Branching on symmetry in a 2-RDM bound: the π electrons of the cyclopentadienyl radical with its C5–H10 bond stretched to 1.20 Å

The cyclopentadienyl radical (C₅H₅, SMILES C1=CC=C[CH]1, with its heavy atoms numbered from the left), with its C5–H10 bond stretched from 1.08 to 1.20 Å. Bond lengths in Å: C1–C2, C3–C4 1.37; C2–C3 1.46; C4–C5, C1–C5 1.42. We keep 5 electrons in 5 delocalized ROHF/6-31G* orbitals of the doublet, named by their main parts, and freeze the other 30. Filled in the mean field: 1 = p(C1) + p(C2) + p(C3) + p(C4) + p(C5), 2 = p(C1) + p(C2) − p(C3) − p(C4). Half filled: 3 = p(C2) + p(C3) − p(C5). Empty: 4 = p(C1) − p(C2) − p(C3) + p(C4) − p(C5), 5 = p(C1) − p(C2) + p(C3) − p(C4).

H = Σ h_pq E_pq + ½ Σ (pq|rs)(E_pq E_rs − δ_qr E_ps), where E_pq = a_p†a_q + b_p†b_q, and a and b annihilate up and down electrons. Our bounds are for this finite model, defined by these rounded integrals, with h_pq = h_qp, (pq|rs) = (qp|rs) = (rs|pq) and all others zero. All energies are in millihartree.
h11 = −1681, h22 = −1498, h33 = −1462, h44 = −1204, h55 = −1204, h13 = 17, h25 = −8, h34 = 33
(11|11) = 342, (11|22) = 333, (11|33) = 323, (11|44) = 334, (11|55) = 349, (22|22) = 345, (22|33) = 295, (22|44) = 337, (22|55) = 342, (33|33) = 370, (33|44) = 348, (33|55) = 311, (44|44) = 388, (44|55) = 323, (55|55) = 404
(12|12) = 95, (13|13) = 78, (14|14) = 46, (15|15) = 52, (23|23) = 20, (24|24) = 68, (25|25) = 73, (34|34) = 78, (35|35) = 52, (45|45) = 76
(11|13) = 11, (11|25) = −8, (11|34) = −11, (22|13) = 6, (22|14) = 27, (22|25) = 14, (22|34) = −21, (33|13) = −33, (33|14) = −32, (33|25) = −4, (33|34) = 51, (44|13) = −44, (44|14) = 16, (44|25) = 41, (44|34) = 36, (55|13) = 55, (55|14) = −9, (55|25) = −44, (55|34) = −51
(12|15) = −4, (12|23) = 7, (12|24) = 56, (12|35) = −58, (12|45) = 80, (13|14) = −14, (13|25) = −58, (13|34) = −66, (14|25) = 44, (14|34) = −15, (15|23) = −30, (15|24) = 38, (15|35) = 27, (15|45) = −4, (23|24) = −18, (23|35) = −17, (23|45) = 6, (24|35) = −15, (24|45) = 50, (25|34) = 29, (35|45) = −53

We want a narrow window on the energy E of the lowest doublet. Does symmetry help more than further positivity conditions? The variational 2-RDM (two-electron reduced density matrix) lower bound, or bootstrap, is a semidefinite program. Its unknowns are the one- and two-body moments (expectation values), and it minimizes ⟨H⟩ under conditions that the true state meets. The moments that it finds, the minimizer, need not be those of any state. They can be taken real, and averaged over spin rotations and the changes of orbitals' signs that leave H unchanged. For an open shell, averaging over rotations makes the program smaller but the bound weaker. We start with the sum rules ⟨N⟩ = 5, ⟨E_pq N⟩ = 5⟨E_pq⟩ and ⟨S²⟩ = ¾, and with ⟨O†O⟩ ≥ 0 for every O that removes two electrons (the P condition), adds two (Q) or moves one (G). Our plan from the start is to branch on a symmetry. In the first step we compare that with some cheap conditions, and then we set a target for the gap. At each later step we try further conditions, going on to larger ones, up to a limit, if none gains much. We shortlist them by their results, and from that list keep the cheapest that meets the target, or else the cheapest that gains at least nine tenths as much as the best.

For orbital 1, say, α1 = a1†a1, β1 = b1†b1, α1′ = 1 − α1, n1 = E11, m1 = 2 − n1, q1 = n1 − 1, S1 is its spin, and z1, s1 and d1 project on zero, single and double occupation. A configuration lists the number of electrons in each orbital. The upper bound comes from a trial state, here the lowest doublet eigenvector, at −4909.454. Its main configurations, with their weights rounded down, are 22100 90.5%, 12110 1.6%, 21101 1.4%, 11111 1.3%, 11201 1.2%, 20120 0.85%. Numbers are computed in floating point unless they are called proved. Proved bounds are rounded outwards. Unproved energies and gains can be off by 1 in their last digit, as we round them so that they add up. Working uses the printed numbers, an expectation value given without working uses the unrounded moments, and a 0 may be a small number rounded.

Step 1. P, Q and G give −4923.931, which leaves a gap of 14.477. We show a few of the moments, rounded, in units of 10⁻³. We mostly pick ones that differ a lot from the trial state's, or that a test below depends on.
moment | meaning | trial state | minimizer
m2 | holes in orbital 2 | 92 | 174
q3 | excess electrons in orbital 3 | 16 | 75
s3 | orbital 3 singly occupied | 973 | 919
n4n5 | electrons in orbital 4 times electrons in orbital 5 | 22 | 80
E41 | an electron from orbital 1 to orbital 4 | 6 | −14
E54² | a pair from orbital 4 to orbital 5 | 19 | 34
E42E53 | electrons from orbital 2 to orbital 4 and from orbital 3 to orbital 5 | 63 | 165
Against the trial state, the minimizer changes the terms of H that move no electrons by +13.73. Among the others, it saves most on moving two electrons from orbitals 2 and 3 to orbitals 4 and 5 (−6.06), then an electron from orbital 1 to orbital 4 (−5.24), then two electrons from orbitals 1 and 2 to orbitals 3 and 5 (−2.68).

To find the numbered tests, we scan thousands of simple inequalities at the minimizer, and pick a few that it breaks, favouring short ones with a large estimated gain. For contrast, we sometimes add one that it meets.

(1) An orbital that is empty or doubly occupied acts as a spin ½ (Anderson's pseudospin), which adding a pair flips. W = ¼[(n4 − 1)(n5 − 1) + (E45² + E54²)] is a product of the pseudospins of orbitals 4 and 5. It is ¼ or −¾ if neither is singly occupied, and otherwise 0. So W ≤ ¼(1 − s4).
⟨¼(1 − s4) − W⟩ = ⟨¼ n5 + ½ d4 − ¼ n4n5 − ½ E54²⟩ = ¼(81) + ½(25) − ¼(80) − ½(34) = −4.25, which is impossible. The trial state gives 9. Mixing in 4.25/13.25 ≈ 32% of the trial state would repair it, so alone it can close at most that much of the gap.

Erdahl's T2 condition is ⟨O†O + OO†⟩ ≥ 0 for any sum O of products of a creator followed by two annihilators. The three-body terms cancel. T2′ extends T2 by letting each of its two squares add its own single annihilators, on any of the same orbitals, to O. Braces limit O to some orbitals. Three sets in braces give the orbitals for each of O's three factors. Doublet or quartet limits O to that spin. We can ask that a few orbitals have a positive reduced density matrix, with only the electron numbers and spins that the other orbitals can complete. Its higher moments are new unknowns, shared with any other condition on those orbitals.
A condition's cost is its number of Lagrange multipliers: one for an equation or inequality, and r(r + 1)/2 for each spin block with r rows, which makes 1000 for P, Q and G. Its least eigenvalue is that of its matrix at the current minimizer, in the moments' units, with a row for each distinct product of operators. Its gain is the rise in the bound when we add it and solve again. A density matrix has a row for each allowed state. Higher moments are chosen to make the least eigenvalue as large as possible, even where kept conditions share them.
To search for good orbitals for a type of condition, we estimate the gains of many choices, solve with up to three of the most promising, and list the best. Other candidates may just take the orbitals of a numbered test. In all we solve with 10 conditions, and list 6.
condition | cost | least eigenvalue | gain
(1) alone | 1 | – | 0.200
(1) for every choice of orbitals | 20 | – | 0.210
quartet T2 on {3,4,5} | 45 | −4.6 | 0.260
T2′ on {4,5}†{4}{3,4,5} | 146 | −11 | 0.399
T2 on {4,5}†{1,2}{4,5} | 172 | −12 | 1.451
density matrices of {1,3,4} and {3,4,5} | 206 | −1.8 | 2.953

Now consider symmetry. Every term of H changes the number of electrons in {2,5} by an even amount, so an eigenstate can be taken to have a definite parity there, which is that of the number of singly occupied orbitals.
{2,5} is even in the trial state, which requires −s2 + s5 = 0. The minimizer has ⟨−s2 + s5⟩ = −120 + 20 = −100, which shows that it mixes in the other parity.

We can add the density matrix of such a set with both parities, or branch: solve once with only its even states and once with only its odd ones, and take the lower of the two bounds.
orbitals | both parities | even | odd | gain
{2,5} | −4923.931 | −4922.138 | −4891.517 | 1.793
As planned, we branch on {2,5}, which gains less than the best of the conditions above, even though we put a low cap on their cost. Adding all of T1 instead, as defined below, would gain 10.192 at a cost of 875. The odd branch is already above the trial state, so only the even one needs more work, and its gap is 12.684. We set a target of 1.5. From now on, a density matrix keeps only the states that can occur in that branch.

Step 2. The unit is now 10⁻⁴.
moment | meaning | trial state | minimizer
n4n5 | electrons in orbital 4 times electrons in orbital 5 | 217 | 745
S2·S3 | spin correlation of orbital 2 and orbital 3 | −110 | 126
S4·S5 | spin correlation of orbital 4 and orbital 5 | −96 | 22
E42² | a pair from orbital 2 to orbital 4 | −1770 | −2576
E54² | a pair from orbital 4 to orbital 5 | 194 | 307

(2) W = ¼[(n4 − 1)(n5 − 1) + (E45² + E54²)] is a product of the pseudospins of orbitals 4 and 5. It is ¼ or −¾ if neither is singly occupied, and otherwise 0. So W ≤ ¼(1 − s5).
⟨¼(1 − s5) − W⟩ = ⟨¼ n4 + ½ d5 − ¼ n4n5 − ½ E54²⟩ = ¼(773) + ½(230) − ¼(745) − ½(307) = −31.5, which is impossible. The trial state gives 82. So alone it can close at most 31.5/113.5 ≈ 28% of the gap.

(3) X = m1 + m2 − n4 − n5, or 4 less the electrons in orbitals 1, 2, 4 and 5, takes integer values, so X² ≥ X.
⟨X⟩ = ⟨m1 + m2 − n4 − n5⟩ = 680 + 1080 − 773 − 788 = 199
⟨X²⟩ = ⟨m1 + m2 + n4 + n5 + 2 z1 + 2 z2 + 2 d4 + 2 d5 + 2 m1m2 − 2 m1n4 − 2 m1n5 − 2 m2n4 − 2 m2n5 + 2 n4n5⟩ = 680 + 1080 + 773 + 788 + 2(151) + 2(376) + 2(269) + 2(230) + 2(661) − 2(817) − 2(750) − 2(1194) − 2(1209) + 2(745) = 245
⟨½X(X − 1)⟩ = ½(245) − ½(199) = 23, so it holds. The trial state gives 51.

(4) The spin of orbital 3 can couple to orbital 2 only while that holds one electron, and S2·S3 is −¾ in a singlet and ¼ in a triplet. So S2·S3 ≤ ¼ s2.
⟨¼ s2 − S2·S3⟩ = ¼(328) − 126 = −44, which is impossible. The trial state gives 220. So alone it can close at most 44/264 ≈ 17% of the gap.

T1 is like T2, but for products of three annihilators.
We solve with 12 conditions, and list 8.
condition | cost | least eigenvalue | gain
(4) alone | 1 | – | 0.056
(2) alone | 1 | – | 0.113
density matrix of {4,5} | 15 | −16 | 0.113
(4) for every choice of orbitals | 20 | – | 0.056
T2 on {5}†{1,3}{3,4} | 34 | −40 | 0.148
T1 on {2,3,4} | 37 | −77 | 0.478
doublet T2 on {4,5}†{1,2}{4,5} | 136 | −112 | 0.985
density matrices of {1,3,4} and {3,4,5} | 146 | −33 | 2.746
We keep the density matrices of {1,3,4} and {3,4,5}, and the gap falls to 9.938.

Step 3.
moment | meaning | trial state | minimizer
n4n5 | electrons in orbital 4 times electrons in orbital 5 | 217 | 560
S2·S3 | spin correlation of orbital 2 and orbital 3 | −110 | 96
E32E45 | electrons from orbital 2 to orbital 3 and from orbital 5 to orbital 4 | −196 | 78
E42E53 | electrons from orbital 2 to orbital 4 and from orbital 3 to orbital 5 | 630 | 1452
E51E32 | electrons from orbital 1 to orbital 5 and from orbital 2 to orbital 3 | 179 | 518

(5) This tests the amplitude for moving a pair from orbital 4 to orbital 5 with the T2 operators u = b4†a2a4, v = b4†a3a5, w = b5†a1a4 and x = b5†a3a4, writing (u,v) for ⟨u†v + vu†⟩.
(u,u) = ⟨α2α4β4′ + α2′α4′β4⟩ = ⟨α4 − α2′α4 + α2′β4 − α4β4⟩ = 365 − 259 + 239 − 208 = 137
(v,v) = ⟨α3β4′α5 + α3′β4α5′⟩ = ⟨β4 − α3β4 + α3α5 − β4α5⟩ = 365 − 217 + 188 − 164 = 172
(w,w) = ⟨α1α4β5′ + α1′α4′β5⟩ = ⟨α4 − α1′α4 + α1′β5 − α4β5⟩ = 365 − 163 + 188 − 164 = 226
(x,x) = ⟨α3α4β5′ + α3′α4′β5⟩ = ⟨β5 + α3α4 − α3β5 − α4β5⟩ = 394 + 147 − 220 − 164 = 157
(u,v) = ⟨a3†a5†a4a2⟩ = −71
(u,w) = ⟨−a2†b5†b4a1⟩ = 112
(u,x) = ⟨−a3†b4†b5a2⟩ = −1
(v,w) = 0
(v,x) = ⟨−a5†b5†b4a4⟩ = −133
(w,x) = ⟨a3†a1α4 − a3†a1β5⟩ = 21 − (−92) = 113
For O = u + v − w + x, (O,O) = 137 + 172 + 226 + 157 + 2(−71) − 2(112) + 2(−1) − 2(0) + 2(−133) − 2(113) = −168, which is impossible. The trial state gives 348. So alone it can close at most 168/516 ≈ 33% of the gap.

(6) While orbital 4 holds one electron, the other orbitals have spin 0 or 1, to make ½ in all. Then S4·S = ½(S² + S4² − (S − S4)²) is ¾ or −¼. So S4·S ≥ −¼ s4.
⟨S4·S⟩ = ⟨¾ s4 + S1·S4 + S2·S4 + S3·S4 + S4·S5⟩ = ¾(314) + 39 + (−29) + (−105) + (−72) = 68.5
⟨¼ s4 + S4·S⟩ = ¼(314) + 68.5 = 147, so it holds. The trial state gives 246.

We solve with 30 conditions, and list 12. From a long list like this one we also drop some at random, but never the best of all.
condition | cost | least eigenvalue | gain
(5) alone | 1 | – | 0.200
(6) for every choice of orbitals | 5 | – | 0.000
(5) with any coefficients | 10 | −45 | 0.224
T2 on {2}†{2,5}{3,4} | 46 | −81 | 0.215
T2′ on {1,2} | 81 | 18 | 0.000
doublet T2 on {4,5}†{1,2}{4,5} | 136 | −26 | 0.175
T1 on {2,3,4,5} | 220 | −106 | 1.550
quartet T2 on {1,2,3,4}†{1,4,5}{2,4,5} | 300 | −60 | 1.243
doublet T2 on {1,2}†{2,3}{1,2,4,5} | 465 | −136 | 0.754
all of T1 | 875 | −153 | 6.766
doublet T2 on {1,2,3,4}†{1,3}{1,2,3,5} | 1176 | −130 | 1.997
T2′ on {1,3,4}†{2,5}{1,3,4} | 1252 | −161 | 2.796
We keep all of T1, and the gap falls to 3.172.

Step 4.
moment | meaning | trial state | minimizer
m1m2 | holes in orbital 1 times holes in orbital 2 | 327 | 559
m2n5 | holes in orbital 2 times electrons in orbital 5 | 822 | 1037
n4n5 | electrons in orbital 4 times electrons in orbital 5 | 217 | 415
E41E52 | electrons from orbital 1 to orbital 4 and from orbital 2 to orbital 5 | −1289 | −1536
E42E53 | electrons from orbital 2 to orbital 4 and from orbital 3 to orbital 5 | 630 | 886
Against the trial state, the minimizer changes the terms of H that move no electrons by +2.41. Among the others, it saves most on moving two electrons from orbitals 1 and 2 to orbitals 4 and 5 (−2.17), then two electrons from orbitals 2 and 3 to orbitals 4 and 5 (−1.90).

We solve with 4 conditions, and list 3.
condition | cost | least eigenvalue | gain
density matrix of {1,3,4,5} | 213 | −4.4 | 1.607
density matrices of {1,2,3}, {1,2,4}, {1,2,5} and {1,3,5} | 326 | −5.6 | 0.319
T2′ on {1,3,4}†{2,5}{1,3,4} | 1252 | −0.38 | 0.001
The last addition has cut the gain of T2′ on {1,3,4}†{2,5}{1,3,4} from 2.796 to 0.001. We keep the density matrix of {1,3,4,5}, and the gap falls to 1.565.

Step 5.
moment | meaning | trial state | minimizer
d4 | orbital 4 doubly occupied | 126 | 149
S2·S3 | spin correlation of orbital 2 and orbital 3 | −110 | −78
S2·S4 | spin correlation of orbital 2 and orbital 4 | −4 | −13
E31E52 | electrons from orbital 1 to orbital 3 and from orbital 2 to orbital 5 | 1258 | 1324
E52E43 | electrons from orbital 2 to orbital 5 and from orbital 3 to orbital 4 | −720 | −877

A triangle inequality says that the probabilities of an occupation pattern on three spin orbitals and of its opposite have a nonnegative sum.
condition | cost | least eigenvalue | gain
all triangle inequalities | 240 | 47 | 0.000
density matrices of {1,2,3}, {1,2,4}, {1,2,5} and {1,3,5} | 326 | 1.4 | 0.037
density matrices of {1,2,3}, {1,2,4}, {1,2,5} and {2,3,4} | 326 | 1.5 | 0.037
doublet T2 on {1,2,4,5}†{1,2,3}{1,3,4,5} | 3240 | −2.3 | 0.004
all of T2 | 9150 | −12 | 0.266
We keep all of T2, and the gap falls to 1.299.

That meets the target. Without branching, the same additions and the density matrix of {2,5} with both parities would leave 1.977. For comparison, the even branch would leave 3.592 with all of T1 at a cost of 875, or 0.665 with all of T2′ at a cost of 10455.

For the member of the multiplet with Sz = S, which S₊ annihilates, instead of the average over rotations, P, Q and G alone would cost 2795 and leave an energy gap of 6.085.

For the conditions that we kept, the Lagrange multipliers write H as a constant plus terms with nonnegative expectation values (a sum-of-squares certificate, too long to print). Rounding them and the trial state, checking in exact arithmetic and rounding the result outwards proves that the odd branch is at least −4891.518, and that −4910.753 ≤ E ≤ −4909.453.
Evaluating the certificate in the trial state shows where the remaining gap is, rounded so as to add up: 0.099 in P, 0.078 in Q, 0.401 in G, 0.010 in the density matrices of {1,3,4} and {3,4,5}, 0.197 in all of T1, 0.102 in the density matrix of {1,3,4,5} and 0.412 in all of T2. The other condition has under 0.001.